Bosons with density-assisted hopping on the zigzag chain at filling 1

Each site of the infinite zigzag chain (short bonds join i to i + 1, and long bonds i to i + 2) holds any number of bosons, n = b†b. A site has 2 short bonds and 2 long bonds.
H = −Σ_short K_ij − ½ Σ_long K_ij + Σ u_i, with K_ij = b_i†b_j + 0.1b_i†(n_i + n_j)b_j + h.c. and u = 2n(n − 1).
Bound e, the lowest energy per site at mean density ⟨n⟩ = 1.

Bounds and percentage ranges are rounded outwards (lower ends down, upper ends up). Gaps and other percentages come from the printed numbers.

Anderson's bound writes H as a sum of overlapping cluster Hamiltonians h, each at least its lowest level. A chemical potential handles the density: replacing u by v = u + n shifts e by 1. Each h conserves N = Σ n, so small N can be diagonalized (levels at or near the minimum are rounded down, to certified floors). For the tail of large N, h is bounded by a sum of one-site floors, since K_ij ≤ κ_i + κ_j with κ = 0.9n + 0.2n².
A short bond has h = −K₁₂ + (1/3)(v₁ + v₂). On |1, 1⟩, |2, 0⟩ (symmetrized) it is [2/3, −2.2; −2.2, 2]. For N = 0…4 the lowest levels are 0, −0.667, −0.9655, −0.81, −0.202. For whole n the floor is (7/15)n² − (37/30)n ≥ n − 2.6 on each end, so h ≥ N − 5.2, which is at least −0.2 from N = 5 on.
A long bond has 1/2 times the h of a short bond.
So e ≥ −1 − 0.9655 − 0.4828 ≥ −2.449.

For the star of bonds around a site, let h be 0.57u + 0.42n at the centre, plus the mean of 0.3u + 0.47n − K over its 2 short neighbours, plus the mean of 0.13u + 0.29n − 0.5K over its 2 long neighbours. For N = 0…8 the lowest levels are 0, −0.48, −0.756, −0.918, −0.996, −1.0015, −0.936, −0.8, −0.594, and none is below −0.319 from there to N = 12. For whole n the floor is 0.84n² − 2.07n ≥ 0.3n − 1.53 on the centre, 0.2n² − 0.515n ≥ 0.3n − 0.83 on each of 2 tips and 0.08n² − 0.21n ≥ 0.3n − 0.81 on each of 2 tips, so h ≥ 0.3N − 4.81, which is at least −0.91 from N = 13 on. The stars add up to H with u replaced by u + 1.18n, so e ≥ −1.18 − 1.0015 ≥ −2.182.

Trial states bound e from above. The best Gutzwiller product of one-site states that was found has probabilities P(0), P(1), … ≈ 0.262, 0.510, 0.198, 0.028, 0.002, <0.001, … with |⟨b⟩| = 0.96. From its unrounded amplitudes, on-site energy 1.186 and hopping −3.206 give e ≤ −2.020. Products of clusters of 2 sites, holding 1/2 of the short bonds, give −2.033. Matrix-product states of bond dimension 2, 4, 8 and 12 give −2.087, −2.099, −2.100 and −2.100.

In the table, a cluster's bonds first have equal weights within a class, each with its share of its ends. Then each u, n and bond gets its own weight. The chemical potential is optimized for every entry. Sectors up to the listed N (lower for a row's smaller clusters) are certified one by one, on symmetric states, which hold the lowest level by Perron–Frobenius. A double star is a bond and every bond that touches it. A star's rim is the bonds among its tips. 'With all neighbours' adds every adjacent site, and all bonds among them. Gaps from the reweighted bounds to −2.100 are relative to T = 3.18, the size of the hopping energy in the matrix-product state.
clusters | sites | N ≤ | states in the largest sector | e ≥ (equal) | e ≥ (reweighted) | gap | seconds
bonds | 2, 2 | 24 | 13 | −2.449 | −2.449 | 11% | 0.1
triangles | 3 | 8 | 25 | −2.293 | −2.293 | 6.1% | 0.05
two triangles on one bond | 4 | 10 | 146 | −2.224 | −2.221 | 3.8% | 0.1
stars | 5 | 13 | 756 | −2.185 | −2.182 | 2.6% | 0.4
stars with their rims | 5 | 13 | 1204 | −2.187 | −2.181 | 2.5% | 0.4
6 consecutive sites | 6 | 15 | 7752 | −2.167 | −2.158 | 1.8% | 2
double stars | 6, 7 | 21 | 148148 | −2.156 | −2.145 | 1.4% | 85
triangles with all neighbours | 7 | 21 | 148148 | −2.154 | −2.144 | 1.4% | 83
bonds with all neighbours | 6, 7 | 21 | 148148 | −2.160 | −2.144 | 1.4% | 100

Once averaged over the lattice's symmetries, a state has the same ⟨n⟩, ⟨u⟩ and ⟨K⟩ throughout each class, and reweighting exploits that. The optimum of the equally weighted triangles with all neighbours has these uncertified averages:
part | averages | its best share of the class's u or K
α: 2 sites of degree 4 | ⟨n⟩ = 1.00, ⟨u⟩ = 1.051 | 0.51
β: 1 site of degree 4 | ⟨n⟩ = 1.00, ⟨u⟩ = 1.050 | 0.26
γ: 2 sites of degree 3 | ⟨n⟩ = 1.00, ⟨u⟩ = 1.034 | 0.17
δ: 2 sites of degree 2 | ⟨n⟩ = 1.00, ⟨u⟩ = 0.972 | 0.06
2 short bonds α–β | ⟨K⟩ = 2.12 | 0.59
1 long bond α–α | ⟨K⟩ = 2.08 | 0.34
2 short bonds α–γ | ⟨K⟩ = 2.14 | 0.36
2 long bonds α–δ | ⟨K⟩ = 2.11 | 0.36
2 long bonds β–γ | ⟨K⟩ = 2.10 | 0.30
2 short bonds γ–δ | ⟨K⟩ = 2.14 | 0.05
After reweighting, ⟨u⟩ = 1.047 on sites, ⟨K⟩ = 2.14 on short bonds and ⟨K⟩ = 2.11 on long bonds. Leaving the weights of n, of u or of the bonds unoptimized gives −2.145, −2.154 or −2.153. With all weights free, also making equivalent sites agree on every P(n) up to n = 4 adds nothing visible. At the reweighted optimum (−2.144) the 7-site cluster has N = 7, and P(n) ≈ 0.239, 0.543, 0.197, 0.020, 0.001, <0.001, … on a site of degree 4, against 0.245, 0.535, 0.197, 0.022, 0.001, <0.001, … in the matrix-product state. Thus −2.144 ≤ e ≤ −2.100, and the Gutzwiller bound is too high by 2.5% to 3.9% of T.

With the hopping scaled by s, using reweighted 6 consecutive sites:
s | e ≥ | Gutzwiller e ≤ | its largest |⟨b⟩|
1/4 | −0.137 | −0.023 | 0.53
1/2 | −0.661 | −0.529 | 0.87
3/4 | −1.378 | −1.240 | 0.94
5/4 | −2.968 | −2.836 | 0.97
As e is concave in s, the true hopping energy at s = 1 is at least (−2.968 + 2.1)/0.25 = −3.472 and at most (−2.1 + 1.378)/0.25 = −2.888.